Quantum bond vibrations in a C₂₈H₁₆²⁻ skeleton with seven six-membered rings

In a Su–Schrieffer–Heeger model without Coulomb terms, 30 π electrons in all, each of spin ½, move on 28 carbon atoms, bonded along 1–2–3–4–5–6–7–8–9–4, 1–28–5, 7–13–12–11–10–8, 11–17–18–19–20–21–22–23–24–15–16–17, 12–14–15, 16–21, 20–27–26–25–22. The one-electron matrix h has −t on each of the 34 bonds, and each t is the coordinate of its own untruncated oscillator, with the potential (t − 1)²/κ and the quantum ω. In units of an unstrained bond's hopping, κ = 0.6 and ω = 0.1. Enclose the ground energy E, counted from the free oscillators' zero-point energy.

Bounds are rounded outwards (lower ones down, upper ones up), and both terms of a bond's energy are rounded so as to lower it. The tables' gaps come from the printed numbers.

At t = 1, det(x + h) = (x − 1)²(x + 1)²(x²⁴ − 32x²² + 444x²⁰ − 3517x¹⁸ + 17623x¹⁶ − 58467x¹⁴ + 130542x¹² − 195195x¹⁰ + 190379x⁸ − 114575x⁶ + 38267x⁴ − 5715x² + 225). The occupied Hückel levels are −2.592, −2.405, −2.146, −1.850, −1.799, −1.487, −1.432, −1.277, −1.123, −1.000, −1.000, −0.858, −0.530, −0.243, 0.243, which before rounding give −39.000. A Lewis structure that doubles 1–28, 2–3, 4–9, 5–6, 7–13, 8–10, 11–17, 12–14, 15–24, 16–21, 18–19, 20–27, 22–23, at t = 1.6, gives E ≤ −13·2.6 = −33.8.

At any geometry the electrons' energy is at least −tr|X| + 2μ, with X = h − μ, and tr|X| ≤ tr(A + XA⁻¹X)/2 for every matrix A > 0. That is quadratic in the t's, so H lies above a set of softened harmonic oscillators. For μ = 0 and a diagonal A, each atom adds −A/2. A bond gains −ct², with c the mean of 1/A on its two atoms, and its ground energy is −c/(1 − κc) + (ω/2)(√(1 − κc) − 1).
A = 2.2, as in McClelland's bound, gives E ≥ −28·1.1 − 34(0.625 + 0.0074) = −52.3016. Better, take A = 2 on the 16 atoms with two bonds and 2.4 on the twelve atoms with three bonds:
seven bonds of type 2–2: c = 1/2, 1 − κc = 7/10, energy −0.7143 − 0.0082
18 bonds of type 2–3: c = 11/24, 1 − κc = 29/40, energy −0.6322 − 0.0075
nine bonds of type 3–3: c = 5/12, 1 − κc = 3/4, energy −0.5556 − 0.0067
So E ≥ −(16·2 + 12·2.4)/2 − 7·0.7225 − 18·0.6397 − 9·0.5623 = −52.0328.

From above, relaxing the bonds to t = 1 + κp, with p the bond order, moves the levels to −3.44, −3.21, −2.87, −2.50, −2.44, −2.02, −1.95, −1.71, −1.50, −1.40, −1.35, −1.16, −0.76, −0.33, 0.33, at an elastic cost of 6.828. From the unrounded levels, that determinant gives E ≤ −45.815, and mixing in states with one phonon and one electron–hole pair gives E ≤ −45.922 (70 ms). The unrounded levels' HOMO–LUMO gap goes from 0.287 to 0.430. The tables give upper minus lower bound relative to the upper bound's gain over Hückel, here 6.922. The choice A = |X|, with μ at the Fermi level, makes the inequality exact at one geometry. At the relaxed one its diagonal is 1.85, 1.85, 1.79, 2.14, 2.15, 1.67, 2.16, 2.14, 1.69, 1.70, 2.09, 2.16, 1.66, 1.67, 2.13, 2.09, 2.07, 1.82, 1.78, 2.14, 2.09, 2.13, 1.79, 1.79, 1.76, 1.88, 1.75, 1.78. The first two rows are worked above, and each later bound is a separate certificate with a full matrix A.
A | E ≥ | gap
a number | −52.3016 | 92%
by number of bonds | −52.0328 | 88%
|X| with every t ≈ 1.34 | −46.560 | 9.2%
|X| at the relaxed geometry | −46.371 | 6.5%
optimized (70 ms) | −46.316 | 5.7%

At the relaxed geometry the comparison potential touches the true one and is convex, so for classical nuclei that geometry is the global minimum (to 10⁻⁶ in energy). The optimized A leaves frequencies of 0.56 to 0.86 times ω. Against the determinant it loses 0.501, 7.0% of that in the potential's minimum and 93.0% in zero-point energy, while the phonon admixture gains 0.107. Uncertified:
bonds | Hückel p | relaxed t | mean t in the lower bound
1–2 | 0.62 | 1.36 | 1.36
1–28 | 0.69 | 1.43 | 1.42
2–3 | 0.69 | 1.42 | 1.42
3–4, 17–18 | 0.57 | 1.34 | 1.33
4–5 | 0.50 | 1.30 | 1.29
4–9, 12–13 | 0.55 | 1.32 | 1.33
5–6 | 0.56 | 1.34 | 1.34
5–28, 22–25 | 0.56 | 1.33 | 1.33
6–7 | 0.59 | 1.36 | 1.35
7–8 | 0.46 | 1.27 | 1.27
7–13 | 0.58 | 1.35 | 1.35
8–9 | 0.62 | 1.39 | 1.37
8–10 | 0.54 | 1.31 | 1.32
10–11 | 0.63 | 1.40 | 1.38
11–12 | 0.48 | 1.27 | 1.28
11–17 | 0.48 | 1.28 | 1.27
12–14 | 0.60 | 1.37 | 1.35
14–15 | 0.54 | 1.32 | 1.33
15–16 | 0.51 | 1.31 | 1.30
15–24 | 0.55 | 1.32 | 1.31
16–17 | 0.51 | 1.31 | 1.31
16–21 | 0.54 | 1.32 | 1.32
18–19, 23–24 | 0.72 | 1.44 | 1.44
19–20 | 0.52 | 1.30 | 1.31
20–21 | 0.52 | 1.32 | 1.31
20–27 | 0.58 | 1.35 | 1.34
21–22 | 0.52 | 1.31 | 1.31
22–23 | 0.54 | 1.32 | 1.31
25–26 | 0.68 | 1.41 | 1.40
26–27 | 0.65 | 1.39 | 1.39

one change | range of relaxed t | E ≥, relaxed A | E ≥, optimized A | E ≤ | gap
ω = 0.03 | as above | −45.982 | −45.975 | −45.849 | 1.8%
ω = 0.3 | as above | −47.480 | −47.178 | −46.095 | 15%
ω = 0.5 | as above | −48.590 | −47.958 | −46.237 | 24%
ω = 1 | as above | −51.365 | −49.733 | −46.511 | 43%
κ = 0.1 | 1.05 to 1.07 | −40.235 | −40.233 | −40.157 | 6.6%
κ = 0.2 | 1.09 to 1.15 | −41.466 | −41.458 | −41.312 | 6.3%
κ = 0.3 | 1.14 to 1.22 | −42.694 | −42.678 | −42.466 | 6.1%
κ = 1.2 | 1.51 to 1.90 | unstable | −53.558 | −52.824 | 5.3%
κ = 1.5 | 1.61 to 2.14 | unstable | −57.196 | −56.279 | 5.3%